Choosing moments to bound the energy of a nine-site piece of the triangular lattice in the attractive Hubbard model

The sites, with one orbital each, lie on a triangular grid:

           1
 2   3   4   5   6
   7           8   9

The 12 nearest-neighbour bonds are 2–3–4–5–6, 8–9, 1–4, 1–5, 2–7, 3–7, 5–8, 6–8 and 6–9. The Hamiltonian is H = −t Σ hᵢⱼ + U Σ nᵢ↑nᵢ↓, where hᵢⱼ = Σσ (c†ᵢσ cⱼσ + h.c.) hops along a bond. Here t = −1 and U = −6, so energies are in units of |t|.

E₀ is the lowest energy of this finite lattice model with five electrons. Which of 11 families of constraints raise a lower bound on it most?

Bounds are rounded outwards (lower ones down, upper ones up). Unless stated otherwise, gaps and percentages come from the printed numbers.

The one-electron levels are −1.938, −1.591, −1 (twice), −0.638, −0.338, 1.428, 2.179 and 2.899, so five free electrons leave an open shell, with one in the two orbitals at −1, at a total of −8.06. With the interaction, the best determinant found gives E₀ ≤ −15.512, and a Lanczos vector of spin 1/2 over 3024 determinants gives E₀ ≤ −16.340. Their difference, 0.828, serves as the correlation energy.

A ground state chosen with total Sᶻ = ½ makes the matrix ⟨A†B⟩ positive semidefinite for A, B in any list of operators, and has ⟨A†(Σnᵢ − 5)⟩ = ⟨A†(Sᶻ − ½)⟩ = 0, so the least ⟨H⟩ under these conditions is a lower bound. The first list has 1, cᵢσ, nᵢ, nᵢ↑nᵢ↓, cᵢ↑cᵢ↓, the spins Sᵢ and their adjoints. Averaging over the four permutations of the sites that preserve H leaves 314 unknown moments, and the bound is −20.060, which up to rounding is the free value plus U for two pairs. No state has the optimal moments found. They make site 4 empty, single and double with probabilities p₀ = 0.614, p₁ = 0.000 and p₂ = 0.386, for which Cauchy–Schwarz limits √(⟨h₁₄⟩² + ⟨h₃₄⟩² + ⟨h₄₅⟩²) to √(8p₁)(√p₀ + √p₂) = 0.00, yet they have √(0.647² + 1.535² + 0.555²) = 1.76.

At site 3 the equations of motion are
  [c₃↑, H] = c₂↑ + c₄↑ + c₇↑ − 6n₃↓c₃↑,
  [n₃↓c₃↑, H] = −6n₃↓c₃↑ + (n₃↓c₂↑ − S⁻₃c₂↓ + c†₂↓c₃↑c₃↓) + (n₃↓c₄↑ − S⁻₃c₄↓ + c†₄↓c₃↑c₃↓) + (n₃↓c₇↑ − S⁻₃c₇↓ + c†₇↓c₃↑c₃↓).
They suggest some of these 11 candidates, each taken together with adjoints, spin-rotated images and i ↔ j:
- Hubbard operators: nᵢ↓cᵢ↑ on the 9 sites
- bond hops: c†ᵢσ cⱼσ′ on the 12 bonds
- bond pairs: cᵢσ cⱼσ′ on the 12 bonds
- spin-dressed electrons: Sᶻᵢcⱼ↑ + S⁻ᵢcⱼ↓ on the 12 bonds
- charge-dressed electrons: nᵢcⱼ↑ on the 12 bonds
- pair-dressed holes: c†ⱼ↓cᵢ↑cᵢ↓ on the 12 bonds
- spin-3/2 operators: S⁺ᵢcⱼ↓ on the 12 bonds
- spin twists: Sᵢ×Sⱼ on the 12 bonds
- distant charge dressings: nᵢcₖ↑ on the 9 pairs i, k two bonds apart
- distant pairs: cᵢσ cₖσ′ on the 9 pairs i, k two bonds apart
- two-site density matrices: ρ ⪰ 0 on the 12 bonds

Each round tries every candidate left. The table gives the share of the remaining gap that it closes, and the best is kept. A row ends when its family is kept, and too large means over 3500 moments. We stop after six rounds. Figures for sets whose bounds aren't printed use unrounded values.

candidate | round 1 | round 2 | round 3 | round 4 | round 5 | round 6
Hubbard operators | 62% | 28% | 17%
bond hops | 66%
bond pairs | 0% | 38%
spin-dressed electrons | 36% | 13% | 3% | 7% | 21% | too large
charge-dressed electrons | 0% | 29% | 1% | 14% | 27%
pair-dressed holes | 0% | 8% | 7% | 27%
spin-3/2 operators | 1% | 15% | 13% | 16% | 17% | too large
spin twists | 0% | 2% | 2% | 3% | 1% | 0.4%
distant charge dressings | 0% | 1% | 0% | 3% | 4% | 9%
distant pairs | 0% | 0.5% | 6% | 7% | 2% | 1%
two-site density matrices | 39% | 19% | 10% | 13% | 6% | 5%

round | added | moments | largest block | seconds for the kept set | E₀ ≥ | gap/correlation energy
1 | bond hops | 1020 | 52 | 0.8 | −17.609 | 153%
2 | bond pairs | 1188 | 52 | 1.6 | −17.132 | 96%
3 | Hubbard operators | 1290 | 52 | 2.0 | −17.000 | 80%
4 | pair-dressed holes | 1756 | 52 | 2.9 | −16.824 | 58%
5 | charge-dressed electrons | 2561 | 52 | 7.7 | −16.694 | 43%
6 | distant charge dressings | 3282 | 58 | 13 | −16.662 | 39%

The bond pairs work together with the bond hops: they raise the bound by under 0.001 in round 1, but by 0.477 in round 2. Once the bond hops are in, the gain from Hubbard operators falls from 2.309 to 0.361. Leaving one family out of the final set multiplies its gap by 1.03 (bond hops), 1.02 (bond pairs), 2.2 (Hubbard operators), 1.66 (pair-dressed holes), 1.45 (charge-dressed electrons) and 1.10 (distant charge dressings).

Here are some uncertified moments of the optima found, beside the symmetry-averaged trial state's.

moment | round 1 | round 2 | round 6 | trial state
⟨n₁⟩ | 0.445 | 0.324 | 0.401 | 0.161
⟨n₂⟩ | 0.346 | 0.242 | 0.246 | 0.061
⟨n₃⟩ | 0.616 | 0.668 | 0.708 | 0.543
⟨n₄⟩ | 0.718 | 0.808 | 0.830 | 0.941
⟨n₅⟩ | 0.851 | 0.976 | 0.955 | 0.841
⟨n₆⟩ | 0.648 | 0.651 | 0.694 | 1.090
⟨n₉⟩ | 0.382 | 0.439 | 0.227 | 0.210
⟨n₁↑n₁↓⟩ | 0.160 | 0.106 | 0.132 | 0.020
⟨n₂↑n₂↓⟩ | 0.133 | 0.092 | 0.091 | 0.018
⟨n₃↑n₃↓⟩ | 0.225 | 0.237 | 0.248 | 0.178
⟨n₄↑n₄↓⟩ | 0.266 | 0.293 | 0.290 | 0.342
⟨n₅↑n₅↓⟩ | 0.316 | 0.366 | 0.338 | 0.252
⟨n₆↑n₆↓⟩ | 0.262 | 0.250 | 0.266 | 0.441
⟨n₉↑n₉↓⟩ | 0.125 | 0.157 | 0.066 | 0.054
⟨h₁₄⟩ | −0.473 | −0.360 | −0.458 | −0.316
⟨h₁₅⟩ | −0.531 | −0.443 | −0.492 | −0.309
⟨h₂₃⟩ | −0.434 | −0.396 | −0.397 | −0.243
⟨h₂₇⟩ | −0.256 | −0.082 | −0.105 | 0.028
⟨h₃₄⟩ | −0.864 | −0.943 | −0.936 | −0.943
⟨h₄₅⟩ | −0.690 | −0.824 | −0.726 | −0.830
⟨h₅₆⟩ | −0.664 | −0.722 | −0.680 | −0.637

With the multipliers checked in interval arithmetic, the families kept give −16.662 ≤ E₀ ≤ −16.340. For other values of U, here is the bracket with the first list and Hubbard operators, and the share of it that one more family closes.

U | −8 | −2 | 1 | 2 | 4 | 8 | 16
E₀ ≤ | −19.956 | −10.050 | −7.499 | −7.122 | −6.696 | −6.362 | −6.185
E₀ ≥ | −21.507 | −10.675 | −7.586 | −7.383 | −7.292 | −7.262 | −7.241
bond hops | 34% | 48% | 39% | 40% | 41% | 38% | 37%
bond pairs | 0% | 0% | 1% | 2% | 1% | 1% | 1%
spin-dressed electrons | 26% | 33% | 75% | 73% | 67% | 62% | 61%
charge-dressed electrons | 49% | 48% | 46% | 47% | 44% | 39% | 36%
pair-dressed holes | 30% | 34% | 37% | 24% | 13% | 7% | 4%
spin-3/2 operators | 14% | 17% | 2% | 1% | 1% | 1% | 0.4%
spin twists | 0% | 0% | 0% | 0% | 0% | 0% | 0%
distant charge dressings | 4% | 6% | 7% | 9% | 14% | 14% | 12%
distant pairs | 0% | 0% | 0% | 0% | <0.1% | <0.1% | 0%
two-site density matrices | 40% | 40% | 22% | 20% | 12% | 9% | 7%